Zero-range trimers of two identical ³⁹K bosons and one ⁷Li atom

Two identical ³⁹K bosons and one ⁷Li atom are at rest in the continuum, with orbital angular momentum L = 0. Units are such that ħ²/2m = 7/39 and 1. The ³⁹K–⁷Li pairs alone have zero-range s-wave forces, which act only while the third particle's wave number q is below Λ = 1. The scattering length is a = −50, −200, −1000, ∞, 1000, 300 or 40. Enclose the trimers' energies E = −B.

Bounds and ranges are rounded outwards (lower ends down, upper ends up), with λ rounded up. Percentage excesses and successive ratios come from the printed bounds.

Counting levels. Below the dimer threshold, the number of levels under −B equals the number of eigenvalues above 1 of the Skorniakov–Ter-Martirosian kernel K(q, q′) on 0 < q < Λ (Birman–Schwinger). With k = ħ²/2m, a pair ij and its spectator l have kinetic energy κp² + νq², where κ = kᵢ + kⱼ and ν = kₗ + kᵢkⱼ/κ, and d(q) is the pair's inverse scattering amplitude. Passing a particle k from a pair κ to a pair κ′ contributes w/(π sin φ) times the Legendre function Q₀(z) = artanh(1/z), where sin φ = k/√(κκ′) and w counts the exchanges:
³⁹K–⁷Li has κ = 46/39 and ν ≈ 0.3317, so d(q) = √(0.2812q² + (39/46)B) − 1/a;
w = 1 and sin φ ≈ 0.8478 give K ≈ 0.3754 Q₀[((46/39)q² + (46/39)q′² + B)/(2qq′)]/√(d(q) d(q′)).
These decimals are rounded, and everything is calculated from the unrounded κ, ν and sin φ.

Scale invariance. At B = 1/a = 0 and without the cut-off, K multiplies q^(is − 1/2) by 2w sinh(φs)/[s sin 2φ cosh(πs/2)]. At s = 0 and φ ≈ 1.0119 this becomes 2wφ/sin 2φ, which is at most λ = 2.251. It falls to 1 at s₀ ∈ [1.05027, 1.05028], so when every a is infinite there is an Efimov tower, with energy ratios tending to exp(2π/s₀) ≈ 396.4. Since Q₀ is positive and falls as B grows, Schur's test rules out levels below −B if d(q) ≥ λq√(ν/κ) for all q < Λ. Take a = 300, where the threshold is at B ≈ 1.311×10⁻⁵. The worst q is Λ, so B ≤ κ(λΛ√(ν/κ) + 1/a)² − νΛ² ≤ 1.36.

Sharper tests. A trace of K² or K⁴ below 1 also excludes levels. For two-sided bounds, K is interpolated at n Gauss points on each of about 7 panels (more at shallower depths). Analyticity bounds the error in the Hilbert–Schmidt norm by a δ ∝ 3⁻ⁿ, and no eigenvalue moves by more. For the lowest level:
test | B ≥ | B ≤ | its excess over the best lower bound | time
Schur's test | – | 1.36 | 7653% | <0.01 s
tr K² < 1 | – | 0.0204 | 16% | 0.04 s
tr K⁴ < 1 | – | 0.017644 | 0.58% | 0.04 s
n = 7, δ ≈ 0.11 | 0.0087 | 0.033 | 88% | 0.05 s
n = 10, δ ≈ 0.0042 | 0.0171 | 0.0180 | 2.6% | 0.06 s
n = 14, δ ≈ 5.1×10⁻⁵ | 0.017537 | 0.017548 | 0.032% | 0.07 s
n = 19, δ ≈ 2.1×10⁻⁷ | 0.01754239 | 0.01754249 | 0.00057% | 0.08 s
At that level K's largest eigenvalues in size are about 1.000, 0.264, 0.080, 0.028 and 0.010; all but the 1 are slack in the traces. As the depth below threshold shrinks, the three highest eigenvalues rise (uncertified; the trace runs over all, unrounded):
depth | first | second | third | tr K²
2 | 0.0574 | 0.00086 | 1.9×10⁻⁵ | 0.003298
0.2 | 0.4054 | 0.0440 | 0.00648 | 0.1664
0.02 | 0.9704 | 0.2476 | 0.0736 | 1.009
0.002 | 1.407 | 0.5543 | 0.2243 | 2.351
0.0002 | 1.725 | 0.8883 | 0.4333 | 4.023
2×10⁻⁶ | 2.725 | 1.636 | 0.9709 | 11.55
2×10⁻⁸ | 4.201 | 1.895 | 1.196 | 23.46

The spectrum, with n = 19 (14 for the last column) and up to five levels. Depths are measured from the threshold.
a | threshold B | depths of the levels | any other is shallower than
−50 | 0 | [0.01048, 0.01049] | 3×10⁻¹²
−200 | 0 | [0.01488, 0.01489] | 3×10⁻¹²
−1000 | 0 | [0.01614, 0.01615]; [2.483×10⁻⁵, 2.484×10⁻⁵] | 3×10⁻¹²
∞ | 0 | [0.016464, 0.016465]; [4.0537×10⁻⁵, 4.0539×10⁻⁵]; [1.0225×10⁻⁷, 1.0227×10⁻⁷]; [2.5797×10⁻¹⁰, 2.5800×10⁻¹⁰] | 3×10⁻¹²
1000 | 1.179×10⁻⁶ | [0.01678, 0.01679]; [5.750×10⁻⁵, 5.751×10⁻⁵]; [8.501×10⁻⁷, 8.502×10⁻⁷] | 1×10⁻¹⁰
300 | 1.311×10⁻⁵ | [0.01752, 0.01753]; [9.678×10⁻⁵, 9.679×10⁻⁵]; [1.468×10⁻⁶, 1.469×10⁻⁶] | 1×10⁻⁹
40 | 0.0007372 | [0.02435, 0.02436]; [0.0003813, 0.0003814] | 7×10⁻⁸
At a = ∞ successive ratios lie in [406.1, 406.2], [396.3, 396.5] and [396.3, 396.5], against the limit of about 396.4. At a = −50, −200 and −1000 the trimer is Borromean, as no pair binds.